The one-dimensional soft-Coulomb model of [Be–H]²⁺

Three electrons on a continuous line repel by w(r) = 1/√(r² + 1), in atomic units. Fixed nuclei of charges 4 and 1 at x = −1.5 and 1.5 attract each with v(x) = −4/√((x + 1.5)² + 1) − 1/√((x − 1.5)² + 1). E is the lowest doublet. Nuclear repulsion is not included.

Bounds, including those on v and orbital energies, are rounded outwards (lower ones down, upper ones up). Gaps come from the printed numbers.

Cutting the line at ±9 with Neumann conditions can only lower E, and v ≥ −0.624 outside. With one, two or three electrons out there, their repulsion dropped and the rest bounded as below, the energy is at least −6.287 − 0.624 = −6.911, −3.542 − 2 × 0.624 = −4.790 or −3 × 0.624 = −1.872. So a lower bound for |x| < 9 holds on the whole line, up to −6.911.

At the nuclei, v(−1.5) = −4 − 1/√10 = −4.316 and v(1.5) = −4/√10 − 1 = −2.265. Inside the cuts, orbitals 1 to 4 have energies of at least −3.542, −2.415, −1.876, −1.412. Dropping w gives E ≥ −2 × 3.542 − 2.415 = −9.499.

A preliminary trial state gives E ≤ −7.64. Bazley's inequality w ≥ P[P(w + c)⁻¹P]⁻¹P − c holds for any projection P and shift c > 0. If P keeps the orbital products with energy under the cutoff −7.64 + 3c, all others stay at or above −7.64, and a finite matrix gives the bound. Projected singly, the pairs in the orbitals (1,1,2), even or odd under exchange, would trade means for harmonic means:
pair | number | ⟨w⟩ | 1/⟨1/(w + 0.2)⟩ − 0.2
(1,1) even | 1 | 0.811 | 0.776
(1,2) odd | 1.5 | 0.627 − 0.083 ≈ 0.544 | 0.507
(1,2) even | 0.5 | 0.627 + 0.083 ≈ 0.710 | 0.648
First order is about −9.499 + 0.811 + 1.5 × 0.544 + 0.5 × 0.710 ≈ −7.517. The cutoff −7.04 keeps 15 doublets and gives −7.667. The best trial state's main configurations in the first eight orbitals have these uncertified weights.
orbitals | energy | in that matrix's lowest state | in the best trial state
(1,1,2) | −2 × 3.542 − 2.415 = −9.499 | 0.7938 | 0.7870
(1,1,3) | −2 × 3.542 − 1.876 = −8.960 | 0.1466 | 0.1477
(1,1,4) | −2 × 3.542 − 1.412 = −8.496 | 0.0454 | 0.0477
(1,2,3) | −3.542 − 2.415 − 1.876 = −7.833 | 0.0118 | 0.0136
(1,2,4) | −3.542 − 2.415 − 1.412 = −7.369 | 0.0010 | 0.0012
(1,2,2) | −3.542 − 2 × 2.415 = −8.372 | 0.0008 | 0.0006
(2,2,3) | −2 × 2.415 − 1.876 = −6.706 | left out | 0.0004
all others | – | 0.0006 | 0.0018

Rayleigh–Ritz with walls at ±9 gives upper bounds, and gaps are relative to w's effect, 1.85.
c | cutoff | Neumann states | lower | upper | gap | time
0.2 | −7.04 | 15 | −7.667 | −7.643 | 1.3% | 40 ms
0.5 | −6.14 | 40 | −7.6544 | −7.6469 | 0.41% | 50 ms
1 | −4.64 | 128 | −7.6500 | −7.6477 | 0.12% | 70 ms
2 | −1.64 | 640 | −7.64854 | −7.64821 | 0.018% | 0.37 s
So −7.64854 ≤ E ≤ −7.64821. Removing electrons in turn (the least spin is lowest, by Lieb–Mattis) leaves [Be–H]³⁺ in [−6.28610, −6.28609], costing 1.36211 to 1.36245, then [Be–H]⁴⁺ in [−3.54160, −3.54159], costing 2.74449 to 2.74451.

Moving the two nuclei gives:
distance | nuclear repulsion | that plus E
2 | 4w(2) = 1.7889 | [−6.26434, −6.26396]
2.5 | 4w(2.5) = 1.4856 | [−6.34938, −6.34902]
3 | 4w(3) = 1.264911 | [−6.38363, −6.38329]
3.5 | 4w(3.5) = 1.0989 | [−6.39195, −6.39117]
4.5 | 4w(4.5) = 0.8677 | [−6.37547, −6.37469]
So along this path the total has a local minimum between 3 and 4.5.